Casimir bounds for Cu₈Fe₄ as a 12-site fragment of the face-centred cubic lattice

Sites 1, 3, 10, 12 are Fe³⁺ (s = 5/2); sites 2, 4…9, 11 are Cu²⁺ (s = 1/2). H = Σ J Sᵢ·Sⱼ over 21 bonds (model values, cm⁻¹):
J = 100 on 5–8
J = 60 on 3–5, 3–8, 3–9, 4–10, 5–10, 8–10
J = 20 on 1–3, 4–5, 4–8, 5–9, 8–9, 10–12
J = 10 on 2–4, 2–5, 4–7, 5–6, 6–9, 7–8, 8–11, 9–11
Bound E₀, the lowest of its 331,776 energies, by splitting H into solvable pieces.

Bounds, including those in the coupled state's steps, are rounded outwards (lower ones down, upper ones up). Gaps, the slack and its shares come from the printed numbers.

If H is a sum of pieces, E₀ is at least the sum of their lowest eigenvalues. S(A) sums the spins on the sites A, so S(A)² = Σ s(s+1) + 2Σ Sᵢ·Sⱼ. Two such spins of sizes a and b, coupled to c (written a ⊗ b → c), have S(A)·S(B) = [c(c+1) − a(a+1) − b(b+1)]/2. Images are under the 4 symmetries generated by (1 12)(2 6)(3 10)(4 9)(7 11) and (2 7)(5 8)(6 11).

Minimizing each bond, E₀ ≥ −2×20×(5/2)×(5/2 + 1) − 8×10×(1/2)×(1/2 + 1) − 6×60×(1/2)×(5/2 + 1) − 4×20×(1/2)×(1/2 + 1) − 100×(1/2)×(1/2 + 1) = −1175. That would need S₅·S(2,3,4,6,8,9,10) = −5×0.75 − 2×1.75 = −7.25, below its minimum −4.25.

A star is a site with some of its neighbours. A linear program shares the couplings among stars:
  10 S₅·S(2,3,6,8,10) ≥ −10×(1/2)×(13/2 + 1) = −37.5; likewise S₈·S(3,5,7,10,11)
  10 S₄·S(2,5,8,10) ≥ −10×(1/2)×(4 + 1) = −25; likewise S₄·S(5,7,8,10), S₉·S(3,5,6,8) and S₉·S(3,5,8,11)
  10 S₃·S(1,5,9) ≥ −10×(5/2)×(7/2 + 1) = −112.5; likewise S₃·S(1,8,9), S₁₀·S(4,5,12) and S₁₀·S(4,8,12)
  40 S₅·S(3,8,10) ≥ −40×(1/2)×(11/2 + 1) = −130; likewise S₈·S(3,5,10)
  20 S₃·S₉ ≥ −20×(1/2)×(5/2 + 1) = −35; likewise S₄·S₁₀
Pairs in several pieces get their full J: 2×10 = 20 on 1–3, 4–5; 40 + 2×10 = 60 on 3–5; 20 + 4×10 = 60 on 3–9; 2×40 + 2×10 = 100 on 5–8 (and pairs equivalent by symmetry). So E₀ ≥ −2×37.5 − 4×25 − 4×112.5 − 2×130 − 2×35 = −955. No weights do better: ⟨Sᵢ·Sⱼ⟩ = −8.25 on 1–3, 10–12; −0.25 on 2–4, 2–5, 4–5, 4–7, 4–8, 5–6, 5–9, 6–9, 7–8, 8–9, 8–11, 9–11; −1.25 on 3–5, 3–8, 5–10, 8–10; −1.75 on 3–9, 4–10; −0.75 on 5–8 obeys all such inequalities at this energy. But it makes S(3,5,8,9)² = 11 + 2×(−2×1.25 − 1.75 − 0.75 − 2×0.25) = 0, below its minimum 2.

Adding triangles and tetrahedra:
  20 S₃·S(1,5,8,9) ≥ −20×(5/2)×(4 + 1) = −250; likewise S₁₀·S(4,5,8,12)
  15 S(3,5,8,9)² ≥ 15×1×2 = 30; likewise S(4,5,8,10)²
  10 S₄·S(2,7,10) ≥ −10×(1/2)×(7/2 + 1) = −22.5; likewise S₉·S(3,6,11)
  10 S₅·S(2,8,10) ≥ −10×(1/2)×(7/2 + 1) = −22.5; likewise S₅·S(3,6,8), S₈·S(3,5,11) and S₈·S(5,7,10)
  −10 S₄·S₅ ≥ −10×(1/2)×(1/2) = −2.5; likewise S₄·S₈, S₅·S₉ and S₈·S₉
Pairs in several pieces get their full J: 30 + 20 + 10 = 60 on 3–5, 3–9; 30 − 10 = 20 on 4–5; 2×30 + 4×10 = 100 on 5–8 (and pairs equivalent by symmetry). Subtract the squares' s(s+1) terms, 30×8.75 + 90×0.75 = 330. So E₀ ≥ −2×250 + 2×30 − 2×22.5 − 4×22.5 − 4×2.5 − 330 = −915. Bicliques such as S(5,8)·S(3,4,9,10) gain nothing.

S(A)², S(B)² and S(A)·S(B) commute, so mixed pieces are solvable too, bonded or not:
  20 S(3,9)·S(1,5,8) + 25 S(3,9)² is least at 2 ⊗ 7/2 → 3/2: 20×(−9) + 25×6 = −30 [2 images]
  10 S₅·S(2,3,6,10) ≥ −10×(1/2)×(6 + 1) = −35; likewise S₈·S(3,7,10,11)
  30 S(3,10)·S(5,8) + 50 S(5,8)² is least at 5 ⊗ 1 → 4: 30×(−6) + 50×2 = −80
  10 S₄·S(2,7,10) ≥ −10×(1/2)×(7/2 + 1) = −22.5; likewise S₉·S(3,6,11)
  −20 S₁·S₉ ≥ −20×(5/2)×(1/2) = −25; likewise S₄·S₁₂
Pairs in several pieces get their full J: 20 − 20 = 0 on 1–9; 30 + 20 + 10 = 60 on 3–5; 50 + 10 = 60 on 3–9 (and pairs equivalent by symmetry). Subtract the squares' s(s+1) terms, 50×8.75 + 150×0.75 = 550. So E₀ ≥ −2×30 − 2×35 − 80 − 2×22.5 − 2×25 − 550 = −855.

Any state's mean energy bounds E₀ from above. A collinear state with 2, 3, 6, 7, 10, 11 down frustrates 4–5, 4–8, 5–8, 5–9, 8–9 and gives −2×125 − 6×75 − 8×2.5 + 4×5 + 25 = −675. In a coupled state Sᵢ acts as gᵢS(A) (projection theorem), with g = 1 at first. Joining A to B adds the energy K times the product S(A)·S(B), where K = Σ J gᵢgⱼ over the bonds between them:
  Align S(2,7) to 1: g = 1/2.
  Align S(3,6,11) to 7/2: g = 1/7 for s = 1/2 and 5/7 for s = 5/2.
  Align S(5,8,12) to 7/2: g = 1/7 for s = 1/2 and 5/7 for s = 5/2, inner bonds 100×0.25 = 25.
  S₄ with S₁₀, 1/2 ⊗ 5/2 → 2: product (6 − 0.75 − 8.75)/2 = −1.75, K = 60, energy −105; g scales by (0.75 − 1.75)/6 = −1/6 and 7/6.
  S(4,10) with S(5,8,12), 2 ⊗ 7/2 → 3/2: product (3.75 − 6 − 15.75)/2 = −9, K = 2×20×(−1/6)×(1/7) + 2×60×(1/7)×(7/6) + 20×(5/7)×(7/6) = 250/7, energy −2250/7; g scales by (6 − 9)/3.75 = −4/5 and 9/5.
  S₁ with S(4,5,8,10,12), 5/2 ⊗ 3/2 → 4: product (20 − 8.75 − 3.75)/2 = 3.75, K = 0, energy 0; g scales by (8.75 + 3.75)/20 = 5/8 and 3/8.
  S(3,6,11) with S₉, 7/2 ⊗ 1/2 → 3: product (12 − 15.75 − 0.75)/2 = −2.25, K = 60×(5/7) + 2×10×(1/7) = 320/7, energy −720/7; g scales by (15.75 − 2.25)/12 = 9/8 and −1/8.
  S(1,4,5,8,10,12) with S(2,7), 4 ⊗ 1 → 3: product (12 − 20 − 2)/2 = −5, K = 2×10×(1/20)×(1/2) + 2×10×(27/280)×(1/2) = 41/28, energy −205/28; g scales by (20 − 5)/12 = 5/4 and −1/4.
  S(1,2,4,5,7,8,10,12) with S(3,6,9,11), 3 ⊗ 3 → 0: product (0 − 12 − 12)/2 = −12, K = 20×(25/32)×(45/56) + 2×60×(27/224)×(45/56) + 2×10×(27/224)×(9/56) + 2×20×(−1/8)×(27/224) > 23.96364, energy < −287.563.
So E₀ ≤ 25 − 105 − 2250/7 − 720/7 − 205/28 − 287.563 < −799.17, with S = 0.

method | certified E₀ | relative gap to −826.04
21 bonds | ≥ −1175.00 | 42%
+ 318 stars | ≥ −955.00 | 16%
+ 14 triangles and tetrahedra | ≥ −915.00 | 11%
+ 27 bicliques | ≥ −915.00 | 11%
9 pieces as above | ≥ −855.00 | 3.5%
SDP, ⟨O†O⟩ ≥ 0 for O linear in the spins (24 moments, <0.1 s) | ≥ −1197.23 | 45%
SDP, O quadratic (512 moments, 0.6 s) | ≥ −828.10 | 0.25%
collinear | ≤ −675.00 | 18%
coupled | ≤ −799.17 | 3.3%
matrix-product state (65 multiplets kept, S = 0, 1 s) | ≤ −826.04 | 0

Uncertified ⟨Sᵢ·Sⱼ⟩, averaged over images, in the matrix-product state (coupled state in brackets): −7.57 (−7.52) on 1–3, −0.25 (−0.22) on 2–4, −0.24 (−0.24) on 2–5, −1.43 (−1.33) on 3–5, −1.69 (−1.68) on 3–9, 0.23 (0.20) on 4–5, 0.25 (0.25) on 5–8. The last split's slack, −826.04 + 855 = 28.96, divides among its pieces by how far their means in that state (from unrounded correlations) exceed their minima:
piece | mean | minimum | share with images
20 S(3,9)·S(1,5,8) + 25 S(3,9)² | −22.4 | −30 | 52%
30 S(3,10)·S(5,8) + 50 S(5,8)² | −72.3 | −80 | 27%
10 S₅·S(2,3,6,10) | −33.5 | −35 | 10%
−20 S₁·S₉ | −24.11 | −25 | 6%
10 S₄·S(2,7,10) | −21.86 | −22.5 | 4%
Rounding makes the shares total 99%.